Lowest energy at 6 flux quanta per cell in a square lattice with plane group p4gm

A spinless charge in the infinite plane has H = (−i∇ − A)² + V, with

V = 0.6 C₁ + 0.2 C₂ + 0.2 C₃
C₁ = cos x cos y
C₂ = sin 2x sin y − sin x sin 2y
C₃ = cos 3x cos y + cos x cos 3y

Lengths are in units of a/2π and energies of (2πħ/a)²/2m, for a square of side a. Reciprocal vectors G = (h, j) have integer entries, and |G|² = h² + j². The field B = curl A is uniform, and B times the cell's area is 2π × 6. Bound the bottom E₀ of the spectrum.

Bounds are rounded outwards (lower ones down, upper ones up) unless marked ≈, and the factors exp(−X/2) and √(1 − exp(−X)) below are rounded up. Percentages come from the printed numbers.

The cell's area is 4π², so B ≈ 0.9549297, and without V the Landau levels are (2n + 1)B. Term by term V ≥ −(0.6×1 + 0.2×2 + 0.2×2) = −1.4, and subdividing the cell proves V ≥ v = −1.01. Hence E₀ ≥ B + v ≥ −0.056. By the diamagnetic inequality, E₀ is also at least its value with no field, which plane waves put above −0.052. To mix the two, let K = (−i∇ − A)² ≥ B and write H = 0.8K + (0.2K + V). The bracket is at least the bottom of −0.2∇² + V, which plane waves put above −0.250. So E₀ ≥ 0.8B − 0.250 ≥ 0.513, better than either.

Let P project on the lowest Landau level. It turns a wave exp(iG·r) into exp(−X/2) times a unitary, with X = |G|²/2B. These are the waves of V and V²:

wave | G² | sum of coefficients' sizes ≤ | X | exp(−X/2) ≤
C₁ | 2 | 1 | 1.047 | 0.593
C₂ | 5 | 2 | 2.618 | 0.271
C₃ | 10 | 2 | 5.24 | 0.073
C₄ = cos 2x + cos 2y | 4 | 2 | 2.094 | 0.351
C₅ = cos 2x cos 2y | 8 | 1 | 4.19 | 0.124
C₆ = sin 3x sin 2y − sin 2x sin 3y | 13 | 2 | 6.81 | 0.034
C₇ = cos 4x + cos 4y | 16 | 2 | 8.38 | 0.016
C₈ = sin 4x sin y − sin x sin 4y | 17 | 2 | 8.90 | 0.012
C₉ = cos 3x cos 3y | 18 | 1 | 9.425 | 0.009
C₁₀ = cos 4x cos 2y + cos 2x cos 4y | 20 | 2 | 10.5 | 0.006
C₁₁ = sin 4x sin 3y − sin 3x sin 4y | 25 | 2 | 13.1 | 0.002
C₁₂ = sin 5x sin 2y − sin 2x sin 5y | 29 | 2 | 15.2 | 0.001
C₁₃ = cos 4x cos 4y | 32 | 1 | 16.8 | 0.001
C₁₄ = cos 6x + cos 6y | 36 | 2 | 18.8 | 0.001
C₁₅ = cos 6x cos 2y + cos 2x cos 6y | 40 | 2 | 20.9 | 0.001

So ‖PVP‖ ≤ 0.6×0.593 + 0.4×0.271 + 0.4×0.073 = 0.4934. Each wave leaks out of the level with amplitude √(1 − exp(−X)), so the squared coupling to higher levels is at most (0.6×0.806 + 0.4×0.963 + 0.4×0.998)² ≤ 1.608. It's also at most ‖PV²P‖, and
V² = 0.13 − 0.02 C₁ − 0.02 C₂ + 0.02 C₃ + 0.15 C₄ + 0.23 C₅ + 0.04 C₆ + 0.05 C₇ − 0.02 C₈ − 0.02 C₉ + 0.09 C₁₀ − 0.02 C₁₁ + 0.02 C₁₂ + 0.02 C₁₃ + 0.01 C₁₄ + 0.01 C₁₅
makes that at most 0.13 + 0.02×0.593 + 0.04×0.271 + 0.04×0.073 + 0.3×0.351 + 0.23×0.124 + 0.08×0.034 + 0.1×0.016 + 0.04×0.012 + 0.02×0.009 + 0.18×0.006 + 0.04×0.002 + 0.04×0.001 + 0.02×0.001 + 0.02×0.001 + 0.02×0.001 ≤ 0.296. The two blocks of H are at least B − 0.4934 ≥ 0.4615 and 3B + v ≥ 1.8547. The 2×2 matrix with that diagonal and squared coupling 0.296 gives E₀ ≥ 0.274, which is no improvement. From above, the level's Gaussian state damps each wave by exp(−X). Centred at (0, 1)π, where C₁ ≈ −1.00, C₂ ≈ 0 and C₃ ≈ −2.00, it gives E₀ ≤ 0.743.

The unitaries for (1, 0) and (0, 1) commute up to exp(±2πi × 1/6), so they reduce to 6×6 clock and shift matrices, times phases exp(iθ₁) and exp(iθ₂). Now let P keep N levels. At each θ, Ritz's method gives an upper bound. Any E < (2N + 1)B + v is a lower one if no eigenvalue falls below it on subtracting [PV²P − (PVP)²]/[(2N + 1)B + v − E] (Schur). The best state's energy is stationary in θ, so a grid of half-spacing δ misses it by at most ½Σ|V(G)|(|h| + |j|)²δ² ≈ 6.20δ², an allowance that the lower bounds include.

N | (2N + 1)B + v | E₀ ≥ | E₀ ≤ | width/(B − E₀) | allowance for θ | time
1 | 1.85 | 0.619 | 0.718 | 36% | 0.00058 | 1.2 s
2 | 3.76 | 0.670 | 0.701 | 11% | 0.00058 | 1.6 s
4 | 7.58 | 0.6804 | 0.6849 | 1.6% | 6.5×10⁻⁵ | 3.5 s
8 | 15.22 | 0.68172 | 0.68204 | 0.12% | 6.5×10⁻⁵ | 9.9 s
14 | 26.68 | 0.681769 | 0.681836 | 0.025% | 6.5×10⁻⁵ | 17 s

So 0.681769 ≤ E₀ ≤ 0.681836, and the lattice lowers the energy by between 0.273093 and 0.273161. The lowest level's upper bound alone finds 87% of the proved 0.273093. At other fields:

flux quanta | B | E₀ | B − E₀
0 | 0 | [−0.052, −0.051] | [0.051, 0.052]
3 | 0.4775 | [0.296, 0.298] | [0.179, 0.182]
6 | 0.9549297 | [0.681769, 0.681836] | [0.273093, 0.273161]
12 | 1.9099 | [1.484, 1.486] | [0.423, 0.426]